A sum of squares for two coupled anharmonic coordinates

(a) A particle in two dimensions has H = −∇² + V with V = x⁴ + x²y²/4 + 4x²y + x²/4 + 9y² (ħ²/2m = 1). E₀ is its lowest energy. Enclose E₀ between a sum of squares and a Gaussian.
(b) As in (a), with V = 2x⁴ + x²y²/4 + 4x²y + x²/4 + 9y².
(c) As in (a), with V = 9x⁴ + x²y²/4 + 4x²y + x²/4 + 9y².

Bounds are rounded outwards (lower ones down, upper ones up). Gaps and percentages come from the rounded numbers as printed.

(a) For any real vector field W, H = ΣAᵢ†Aᵢ + U with Aᵢ = ∂ᵢ + Wᵢ and U = V + div W − |W|². So E₀ ≥ min U.

W = (x, y) has div W = 2 and |W|² = x² + y², so
  U = x⁴ + x²y²/4 + 4x²y − 3x²/4 + 8y² + 2
    = (x² + 2y − 3/8)² + x²y²/4 + 4(y + 3/16)² + 55/32
and E₀ ≥ 55/32 > 1.71.

W = (x/3, 7y/3) has div W = 8/3 and |W|² = x²/9 + 49y²/9, so
  U = x⁴ + x²y²/4 + 4x²y + 5x²/36 + 32y²/9 + 8/3
    = (x² + 11y/6 − 1/72)² + (1/4)(xy + 2x/3)² + x²/18 + (7/36)(y + 11/84)² + 1510/567
and E₀ ≥ 1510/567 > 2.66.

W = (x, 7y/3 + 1/3) has div W = 10/3 and |W|² = x² + 49y²/9 + 14y/9 + 1/9, so
  U = x⁴ + x²y²/4 + 4x²y − 3x²/4 + 32y²/9 − 14y/9 + 29/9
    = (x² + 9y/5 − 19/40)² + (1/4)(xy + 4x/5)² + x²/25 + (71/225)(y + 139/568)² + 2537/852
and E₀ ≥ 2537/852 > 2.97.

W = (x, 2x²/3 + 3y) has div W = 4 and |W|² = 4x⁴/9 + 4x²y + x² + 9y², so
  U = 5x⁴/9 + x²y²/4 − 3x²/4 + 4
    = (5/9)(x² − 27/40)² + x²y²/4 + 1199/320
and E₀ ≥ 1199/320 > 3.74.

Upper bound. Let ψ² be Gaussian with variances (α, β) and mean (0, y₀), so that its kinetic energy is 1/(4α) + 1/(4β). Here ⟨V⟩ = 3α² + y₀²α/4 + αβ/4 + 4y₀α + α/4 + 9y₀² + 9β. With α = 1/3, β = 1/6 and y₀ = 0, E₀ ≤ (3/4 + 3/2) + (1/3 + 1/72 + 1/12 + 3/2) = 301/72 < 4.19.

So 3.74 ≤ E₀ ≤ 4.19, a gap of 11% of the zero-point energy. Numerically (uncertified) E₀ ≈ 4.058. On the same scale the lower bounds 1.71, 2.66, 2.97 and 3.74 miss it by 58%, 34%, 27% and 7.8%, and the upper by 3.3%.

(b) W = (3x/2, 3y/2) has div W = 3 and |W|² = 9x²/4 + 9y²/4, so
  U = 2x⁴ + x²y²/4 + 4x²y − 2x² + 27y²/4 + 3
    = 2(x² + y − 1/2)² + x²y²/4 + (19/4)(y + 4/19)² + 87/38
and E₀ ≥ 87/38 > 2.289.

W = (x, 5y/2) has div W = 7/2 and |W|² = x² + 25y²/4, so
  U = 2x⁴ + x²y²/4 + 4x²y − 3x²/4 + 11y²/4 + 7/2
    = 2(x² + y − 3/16)² + x²y²/4 + (3/4)(y + 1/2)² + 415/128
and E₀ ≥ 415/128 > 3.242.

W = (5x/4, 21y/8 + 1/4) has div W = 31/8 and |W|² = 25x²/16 + 441y²/64 + 21y/16 + 1/16, so
  U = 2x⁴ + x²y²/4 + 4x²y − 21x²/16 + 135y²/64 − 21y/16 + 61/16
    = 2(x² + y − 21/64)² + x²y²/4 + 7y²/64 + 7367/2048
and E₀ ≥ 7367/2048 > 3.597.

W = (7x/6, 2x²/3 + 3y) has div W = 25/6 and |W|² = 4x⁴/9 + 4x²y + 49x²/36 + 9y², so
  U = 14x⁴/9 + x²y²/4 − 10x²/9 + 25/6
    = (14/9)(x² − 5/14)² + x²y²/4 + 250/63
and E₀ ≥ 250/63 > 3.968.

Upper bound. Here ⟨V⟩ = 6α² + y₀²α/4 + αβ/4 + 4y₀α + α/4 + 9y₀² + 9β. With α = 1/4, β = 1/6 and y₀ = −1/20, E₀ ≤ (1 + 3/2) + (3/8 + 203/19200 − 1/20 + 1/16 + 609/400) = 3395/768 < 4.421.

So 3.968 ≤ E₀ ≤ 4.421, a gap of 10% of the zero-point energy. Numerically (uncertified) E₀ ≈ 4.3570. On the same scale the lower bounds 2.289, 3.242, 3.597 and 3.968 miss it by 47%, 26%, 17% and 8.9%, and the upper by 1.5%.

(c) W = (5x/2, 5y/2) has div W = 5 and |W|² = 25x²/4 + 25y²/4, so
  U = 9x⁴ + x²y²/4 + 4x²y − 6x² + 11y²/4 + 5
    = 9(x² + 2y/9 − 1/3)² + x²y²/4 + (83/36)(y + 24/83)² + 316/83
and E₀ ≥ 316/83 > 3.80.

W = (2x, 8y/3) has div W = 14/3 and |W|² = 4x² + 64y²/9, so
  U = 9x⁴ + x²y²/4 + 4x²y − 15x²/4 + 17y²/9 + 14/3
    = 9(x² + 2y/9 − 2/9)² + x²y²/4 + x²/4 + (13/9)(y + 4/13)² + 478/117
and E₀ ≥ 478/117 > 4.08.

W = (2x, 23y/8 + 1/8) has div W = 39/8 and |W|² = 4x² + 529y²/64 + 23y/32 + 1/64, so
  U = 9x⁴ + x²y²/4 + 4x²y − 15x²/4 + 47y²/64 − 23y/32 + 311/64
    = 9(x² + 5y/24 − 2/9)² + (1/4)(xy + x/2)² + 3x²/16 + (11/32)(y + 1/6)² + 5075/1152
and E₀ ≥ 5075/1152 > 4.40.

W = (21x/10, 3x²/50 + 29y/10 + 3/20) has div W = 5 and |W|² = 9x⁴/2500 + 87x²y/250 + 1107x²/250 + 841y²/100 + 87y/100 + 9/400, so
  U = 22491x⁴/2500 + x²y²/4 + 913x²y/250 − 2089x²/500 + 59y²/100 − 87y/100 + 1991/400
    = (22491/2500)(x² + 305y/1377 − 665/2754)² + (1/4)(xy − 2x/3)² + x²/18 + (614/4131)(y + 1907/6140)² + 272531/61400
and E₀ ≥ 272531/61400 > 4.43.

Upper bound. Here ⟨V⟩ = 27α² + y₀²α/4 + αβ/4 + 4y₀α + α/4 + 9y₀² + 9β. With α = 1/6, β = 1/6 and y₀ = 0, E₀ ≤ (3/2 + 3/2) + (3/4 + 1/144 + 1/24 + 3/2) = 763/144 < 5.30.

So 4.43 ≤ E₀ ≤ 5.30, a gap of 17% of the zero-point energy. Numerically (uncertified) E₀ ≈ 5.236. On the same scale the lower bounds 3.80, 4.08, 4.40 and 4.43 miss it by 27%, 22%, 16% and 15%, and the upper by 1.2%.